Frustrating spins 5/2 on a 6-site fragment of the face-centred cubic lattice

All 6 sites have spin s = 5/2. H = Σ J Sᵢ·Sⱼ over 10 bonds:
J = 1 on 1–2, 2–3, 2–4, 2–5, 3–6, 5–6
J = x on 1–3, 2–6, 3–5, 4–5
As x rises from 0, bound the first point x* at which the ground state's total spin changes.

Bounds are rounded outwards (lower ones down, upper ones up), and the intercepts and slopes of the states' lines are rounded up. Percentages come from the printed bounds.

Write H = A + xB. For x ≤ 0, Lieb–Mattis applies to the sublattices {1,3,4,5} and {2,6}, of spins 4×5/2 = 10 and 2×5/2 = 5, so S = 5. Let E be the lowest energy with S = 5, and F that of the other 15 sectors. Certified diagonalization (0.7 s) gives, at x = 0:
S | multiplets | energy ≥ | slope ⟨B⟩ ≤
1 | 315 | −32.289 | 14.811
2 | 475 | −34.664 | 17.140
3 | 575 | −37.078 | 19.483
4 | 609 | −39.514 | 21.837
5 | 581 | −41.965 | 24.198
6 | 505 | −38.822 | 22.844
7 | 405 | −34.854 | 21.672
8 | 300 | −29.959 | 20.692
The 8 sectors left out have energy ≥ −30.001.

Split B into solvable pieces, with S(…) summing spins:
  0.5 S₃·S(1,5) ≥ −0.5×(5/2)×(5 + 1) = −7.5; likewise S₅·S(3,4)
  0.5 S₁·S₃ ≥ −0.5×(5/2)×(5/2 + 1) = −4.375; likewise S₄·S₅
  S₂·S₆ ≥ −(5/2)×(5/2 + 1) = −8.75
Pairs in several pieces get their full J: 2×0.5 = 1 on 1–3, 3–5 (and pairs equivalent by symmetry). So B ≥ −2×7.5 − 2×4.375 − 8.75 = −32.5. By Weyl, F ≥ −39.514 − 32.5x while E's state at x = 0 gives E ≤ −41.964 + 24.198x, so x* ≥ 2.45/56.698 ≥ 0.0432.

E and F are concave, so they lie above their chords and below their states' lines ⟨A⟩ + x⟨B⟩. The spin holds while one of E's lines is under F's chords, and has changed once one of F's lines is under E's chords. A coarse scan first finds the spin changed at x = 0.5, so start there.
x = 0.5: E ≥ −30.545 with line −40.113 + 19.137x, and F ≥ −30.683 (S = 4) with line −36.543 + 11.723x.
  −40.113 + 19.137x minus F's chord is −0.599 at 0 and 0.1385 at 0.5, so x* ≥ 0.5×0.599/0.7375 ≥ 0.406.
  −36.543 + 11.723x minus E's chord is 5.422 at 0 and −0.1365 at 0.5, so x* ≤ 0.5×5.422/5.5585 ≤ 0.488.
x = 0.45: E ≥ −31.543 with line −40.85 + 20.684x, and F ≥ −31.312 (S = 4) with line −37.329 + 13.373x.
  [0, 0.45] is safe: at worst, at 0.45, −31.542 < −31.312.
  −40.113 + 19.137x minus F's chord is −0.18935 at 0.45 and 0.1385 at 0.5, so x* ≥ 0.45 + 0.05×0.18935/0.32785 ≥ 0.4788.
  −36.543 + 11.723x minus E's chord is 0.27535 at 0.45 and −0.1365 at 0.5, so x* ≤ 0.45 + 0.05×0.27535/0.41185 ≤ 0.4835.
x = 0.485: E ≥ −30.8361 with line −40.373 + 19.6639x, and F ≥ −30.8625 (S = 4) with line −36.8072 + 12.2574x.
  −40.373 + 19.6639x minus F's chord is −0.212245 at 0.45 and 0.0264915 at 0.485, so x* ≥ 0.45 + 0.035×0.212245/0.2387365 ≥ 0.4811.
  −36.8072 + 12.2574x minus E's chord is 0.25163 at 0.45 and −0.026261 at 0.485, so x* ≤ 0.45 + 0.035×0.25163/0.277891 ≤ 0.4817.

So 0.4811 ≤ x* ≤ 0.4817. The width is 0.12% of the lower end, and Weyl's bound reached 9.0% of that end. Classical spins start to cant near 0.423. Further diagonalization finds a ground state with S = 4 at x = 0.483 and 0.5; S = 2 at x = 1 and 1.5; S = 1 at x = 2 and 3; S = 0 at x = 5 and 10.